Bounds from closed walks for the mass-imbalanced Hubbard model on a chain with four-rings and four sites per cell at n = 1

Spin-½ electrons move on an infinite one-dimensional lattice with sites A, B, C and D in each cell. Each cell's bonds, with the far end's cell offset in brackets, are of three types:
  α: A–B, A–C, B–D, C–D
  β: A–A(1), D–D(1)
  γ: B–C(1)
Coordination numbers are 4 for A and D, and 3 for B and C.

  H = Σ_bonds [−t↑ T↑_ij − t↓ T↓_ij] + Σ_sites U d_i,

with T↑_ij = c†_i↑ c_j↑ + h.c., T↓_ij = c†_i↓ c_j↓ + h.c., n_i = n_i↑ + n_i↓ and d_i = n_i↑ n_i↓. Here t↑ = 1, t↓ = 0.6 and U = 4. There is n = 1 electron per site, with any magnetization, and e is the ground-state energy per site. What do closed walks prove about e and ⟨d⟩?

Bounds are rounded outwards (lower ones down, upper ones up). Gaps come from the printed bounds, as does the percentage after “at least”, which is rounded down.

The Langer–Mattis bound. The lattice is bipartite, so averaging over particle–hole conjugation makes every ⟨n_iσ⟩ = ½. Then b_iσ = (2n_i,−σ − 1)c_iσ has {b, b†} = 1 and ⟨{c, b†}⟩ = 0, so c and b obey Pauli's principle as two orbitals would. Since d = (c†b + b†c)/4 + n_σ/2, H is quadratic in them apart from U/4 per site, and a level ε of the spin-up hopping matrix gives the block [[ε, 0.625], [0.625, 0]] for spin up and 0.6 times that for spin down, with U shared in the ratio of the hoppings. Filling the negative levels gives
  e ≥ 1 − avg √(0.64ε² + 1),
where avg is the mean over that matrix's spectrum. The Fermi sea of the mean hopping in a staggered magnetic field ±Δ has ⟨d_i⟩ = ¼ − m_i², m_i being its staggered shift of ⟨n_i↑⟩. With |U|m² ≥ 2Δm − Δ²/|U|,
  e ≤ 1 + Δ²/4 − avg √(0.64ε² + Δ²).

At wave number k the levels solve ε⁴ + (4 cos k)ε³ − (3 − 2 cos 2k)ε² − (8 cos k)ε + 2 + 2 cos 2k = 0. Let w count the walks of j steps to each site. Then Σw², averaged over the start, is M_2j = avg ε^2j.
  From A (and likewise D), by j:
    1: 1 on A(−1), B, C, A(1). Σw² = 4.
    2: 4 on A; 2 on B(−1), D, C(1); 1 on A(−2), C(−1), B(1), A(2). Σw² = 32.
    3: 8 on A(−1), B, C, A(1); 5 on D(−1), D(1); 2 on B(−2), C(2); 1 on A(−3), C(−2), B(2), A(3). Σw² = 318.
    4: 32 on A; 26 on D; 21 on B(−1), C(1); 15 on C(−1), B(1); 12 on A(−2), A(2); 8 on D(−2), D(2); 2 on B(−3), C(3); 1 on A(−4), C(−3), B(3), A(4). Σw² = 3460.
    5: 80 on A(−1), A(1); 79 on B, C; 70 on D(−1), D(1); 35 on B(−2), C(2); 22 on C(−2), B(2); 16 on A(−3), A(3); 11 on D(−3), D(3); 2 on B(−4), C(4); 1 on A(−5), C(−4), B(4), A(5). Σw² = 39266.
    6: 318 on A; 298 on D; 229 on B(−1), C(1); 185 on C(−1), B(1); 153 on A(−2), A(2); 138 on D(−2), D(2); 49 on B(−3), C(3); 29 on C(−3), B(3); 20 on A(−4), A(4); 14 on D(−4), D(4); 2 on B(−5), C(5); 1 on 4 sites. Σw² = 455854.
  From B (and likewise C), by j:
    1: 1 on A, D, C(1). Σw² = 3.
    2: 3 on B; 2 on C, A(1), D(1); 1 on A(−1), D(−1). Σw² = 23.
    3: 8 on A, D; 7 on C(1); 4 on B(−1), B(1); 2 on C(−1), A(2), D(2); 1 on A(−2), D(−2). Σw² = 223.
    4: 23 on B; 21 on A(1), D(1); 20 on C; 15 on A(−1), D(−1); 8 on C(2); 4 on B(−2), B(2); 2 on C(−2), A(3), D(3); 1 on A(−3), D(−3). Σw² = 2371.
    5: 79 on A, D; 65 on C(1); 50 on B(−1), B(1); 35 on A(2), D(2); 34 on C(−1); 22 on A(−2), D(−2); 8 on C(3); 4 on B(−3), B(3); 2 on C(−3), A(4), D(4); 1 on A(−4), D(−4). Σw² = 26391.
    6: 229 on A(1), D(1); 223 on B; 208 on C; 185 on A(−1), D(−1); 120 on C(2); 78 on B(−2), B(2); 49 on A(3), D(3); 48 on C(−2); 29 on A(−3), D(−3); 8 on C(4); 4 on B(−4), B(4); 2 on C(−4), A(5), D(5); 1 on A(−5), D(−5). Σw² = 301791.
So M_2 = (2 × 4 + 2 × 3)/4 = 3.5, M_4 = (2 × 32 + 2 × 23)/4 = 27.5, M_6 = (2 × 318 + 2 × 223)/4 = 270.5, M_8 = (2 × 3460 + 2 × 2371)/4 = 2915.5, M_10 = 32828.5 and M_12 = 378822.5.

In x = ε², the square root has negative even derivatives and positive odd ones. So Gauss's quadrature overestimates its mean, and Radau's, with an extra node at x = 0, underestimates it.
  One Gauss node, at M_2: e ≥ 1 − √(0.64 × 3.5 + 1) ≥ −0.8000.
  One Radau node, at M_4/M_2 = 55/7 with weight M_2²/M_4 = 49/110, and Δ = 1.6: 1 + 0.64 − (61/110) × 1.6 − (49/110)√(0.64 × 55/7 + 2.56) gives e ≤ −0.4743.
More nodes are zeros of the orthogonal polynomials P_(j+1) = εP_j − a_j P_(j−1), with a_j = 3.5, 61/14, 1524/427, 71834/23241, ≈2.6878, ≈3.7439. Numbers marked ≈ are rounded from exact fractions, which the later steps use. An equation with ≈ has rounded coefficients, and the nodes solve the exact one. Each sum is of weight × square root, and its bound is certified from unrounded values.
  Gauss, to M_6: 61x² − 697x + 762 = 0 at 1.22448 and 10.20175; 0.74652 × 1.33554 + 0.25348 × 2.74392 ≈ 1.69254, so e ≥ −0.6926.
  Radau, to M_8, Δ = 1.6: 381x² − 5531x + 14012 = 0 at 3.26988 and 11.24718; 0.36619 × 1.60000 + 0.45487 × 2.15702 + 0.17894 × 3.12381 ≈ 2.12604, so e ≤ −0.4860.
  Gauss, to M_10: 5131x³ − 88278x² + 346281x − 172274 = 0 at 0.58051, 4.95738 and 11.66695; 0.55957 × 1.17112 + 0.29262 × 2.04272 + 0.14781 × 2.90978 ≈ 1.68316, so e ≥ −0.6832.
  Radau, to M_12, Δ = 1.6: x³ − 20.949x² + 121.84x − 171.26 ≈ 0 at 2.06901, 6.92297 and 11.95678; 0.29440 × 1.60000 + 0.41313 × 1.97083 + 0.16921 × 2.64399 + 0.12326 × 3.19568 ≈ 2.12654, so e ≤ −0.4865.
Walks of 16 steps give −0.6819 ≤ e ≤ −0.4865, and of 24 or 32 steps give −0.6817 ≤ e ≤ −0.4865, in <0.1 s. By Radau's rule the lower formula is at most −0.6816.

Anderson's bound instead spreads one cell of H − μN over equivalent terms of an operator h on the sites A0 B0 D0 A1 C1 D1, numbered from 1, and takes its lowest level over all particle numbers. Sites are named by position, so B1 is site B of cell 1. The best weights, at μ = 2, round to
  h = −2.4(T↓_12 + T↓_23 + T↓_45 + T↓_56)/4 − 1.2(T↓_14 + T↓_36)/2 − 0.6 T↓_25 − 4(T↑_12 + T↑_23 + T↑_45 + T↑_56)/4 − 2(T↑_14 + T↑_36)/2 − T↑_25 + 8(d_1 + d_3 + d_4 + d_6)/4 + 8(d_2 + d_5)/2 − 4(n_1 + n_3 + n_4 + n_6)/4 − 4(n_2 + n_5)/2.
With 0, 1, 2, … electrons the lowest levels are about 0.00, −4.00, −6.54, −8.42, −9.79, −10.65, −11.266, −10.65, −9.79, −8.42, −6.54, −4.00, 0.00. The proved minimum gives e ≥ [−11.2660 + 2 × 4]/4 = −0.8165.
Below, U varies, and the best bounds' gap is relative to |upper bound|.
U | Langer–Mattis | cluster | upper bound | gap
1 | −1.0274 | −1.2999 | −0.9725 | 5.6%
2 | −0.8831 | −1.1048 | −0.7579 | 17%
4 | −0.6817 | −0.8165 | −0.4865 | 40%
8 | −0.4542 | −0.5123 | −0.2685 | 69%
16 | −0.2615 | −0.2841 | −0.1384 | 89%
The cluster is better in no row. At large U the two formulas tend to −4.48/|U| and −2.24/|U|.

At U = 4, a matrix-product state of bond dimension 100 improves the upper bound to −0.5476, so at least 31% of the gap between the two 32-step bounds lies on the upper side. Thus −0.6817 ≤ e ≤ −0.5476. The lower bound comes from walks of 32 steps, by a separate certificate that is not shown. Since e is concave in U with slope ⟨d⟩, the chord to U = 16 gives ⟨d⟩ ≥ (−0.2615 + 0.5476)/12 ≥ 0.023, and that to U = 1 gives ⟨d⟩ ≤ (−0.5476 + 1.0274)/3 ≤ 0.160. Uncertified, the lower formula's slope is 0.081, and the best trial state has 0.093.